Lowest level of an undecomino with free and repulsive walls

· A · · ·
· B C D E
F G H · I
J · K · ·

In the union of these 11 unit squares, a particle has the energy ∫|∇ψ|² + ∮αψ², so that ∂ψ/∂n + αψ = 0 on the boundary. Here α = 1 along the left of AB, the bottom of K and the bottom of I; and α = 0 (free, or Neumann) on every other wall. Bound the lowest eigenvalue λ, in the continuum. Which shared edges matter most to the lower bound?

Bounds are rounded outwards (lower ones down, upper ones up). Gaps and losses come from the printed bounds.

A constant ψ gives λ ≤ (1×4)/11 = 4/11. Along a straight run of squares, the energy per unit probability is at least the lowest level of an interval with the same length and end coefficients.

direction | runs | length | α at the ends | level ≥
along x | A | 1 | 0, 1 | 0.740
along x | BCDE | 4 | 0, 1 | 0.099
along x | FGH | 3 | 0, 0 | 0
along x | I, J, K | 1 | 0, 0 | 0
along y | ABG | 3 | 0, 0 | 0
along y | CHK | 3 | 0, 1 | 0.157
along y | D | 1 | 0, 0 | 0
along y | EI | 2 | 0, 1 | 0.289
along y | FJ | 2 | 0, 0 | 0

No square's two runs are cheaper than F's, so slicing gives only λ ≥ 0.

From above, try a piecewise bilinear ψ with these corner values:

 ·  5  7  ·  ·  ·
 ·  5 10 13 13 13
17 12 12 13 12 11
18 17 12 11  6  6
19 19  6  6  ·  ·

Summed over A to K, ∫|∇ψ|² = (96 + 184 + 34 + 4 + 16 + 124 + 100 + 10 + 184 + 16 + 184)/6 = 476/3 and ∫ψ² = (1686 + 3508 + 5200 + 5854 + 5410 + 9274 + 6364 + 5188 + 2848 + 11998 + 2848)/36 = 30089/18. The integral of ψ² is 520/3 where α = 1. So λ ≤ 5976/30089 ≤ 0.1987.

Hersch's method gives each shared edge its own number p, and adds p∫ψ² over that edge to the energy on one side and −p∫ψ² on the other, which changes nothing in total. Each square then separates into intervals with these Robin coefficients at their ends (α at walls), and λ is at least the lowest square's level. The table gives each interval's two coefficients and its ground state, with rounded constants and coordinates measured within the square, and adds up the exact levels, each rounded down.

square | x ends: ground state | y ends: ground state | level ≥
A | (1, 0): cos(0.860(1−x)) | (−0.48, 0): cosh(0.753(1−y)) | 0.740 − 0.568 = 0.172
B | (1, −0.2): cos(0.686x − 0.97) | (−0.53, 0.48): cosh(0.556(1−y) + 1.3) | 0.470 − 0.310 = 0.160
C | (0.2, 0): cos(0.433(1−x)) | (−0.02, 0): cosh(0.142(1−y)) | 0.187 − 0.021 = 0.166
D | (0, 0.18): cos(0.412x) | (0, 0): 1 | 0.169
E | (−0.18, 0): cosh(0.437(1−x)) | (0.4, 0): cos(0.593(1−y)) | −0.192 + 0.351 = 0.159
F | (0, 0.39): cos(0.587x) | (−0.17, 0): cosh(0.424(1−y)) | 0.344 − 0.181 = 0.163
G | (−0.39, 0.2): cosh(0.535(1−x) + 0.39) | (0, 0.53): cos(0.670y) | −0.286 + 0.448 = 0.162
H | (−0.2, 0): cosh(0.463(1−x)) | (0.4, 0.02): cos(0.612y − 0.58) | −0.215 + 0.374 = 0.159
I | (0, 0): 1 | (1, −0.4): sin(0.408y + 0.39) | 0.166
J | (0, 0): 1 | (0, 0.17): cos(0.401y) | 0.160
K | (0, 0): 1 | (1, −0.4): sin(0.408y + 0.39) | 0.166

Hence λ ≥ 0.159, set by E and H. Subdividing tightens this. Each row below uses the optimal p on its grid for the lower bound, and Rayleigh–Ritz with piecewise biquadratic functions for the upper one. Graded parts grow as 1:3:5:… from both ends.

parts per side | numbers p | functions | lower | upper | gap/upper | time
1 | 11 | 67 | 0.163 | 0.183 | 11% | 8 ms
2 equal | 66 | 221 | 0.1723 | 0.1803 | 4.4% | 20 ms
4 graded | 308 | 793 | 0.1767 | 0.1791 | 1.3% | 40 ms
8 graded | 1320 | 2993 | 0.17825 | 0.17886 | 0.34% | 0.2 s
16 graded | 5456 | 11617 | 0.17866 | 0.17883 | 0.095% | 0.5 s

The undivided squares give 0.1634 with optimal p. Here one edge at a time is held at p = 0, a plain Neumann cut, and the others are re-optimized.

edge | size of its best p | λ ≥ | loss
F–G | 0.39 | 0 | 0.1634
F–J | 0.17 | 0 | 0.1634
E–I | 0.40 | 0.1200 | 0.0434
B–G | 0.54 | 0.1214 | 0.0420
H–K | 0.40 | 0.1297 | 0.0337
A–B | 0.49 | 0.1436 | 0.0198
D–E | 0.18 | 0.1441 | 0.0193
G–H | 0.20 | 0.1548 | 0.0086
B–C | 0.19 | 0.1569 | 0.0065
C–D | 0.005 | 0.1629 | 0.0005
C–H | 0.02 | 0.1633 | 0.0001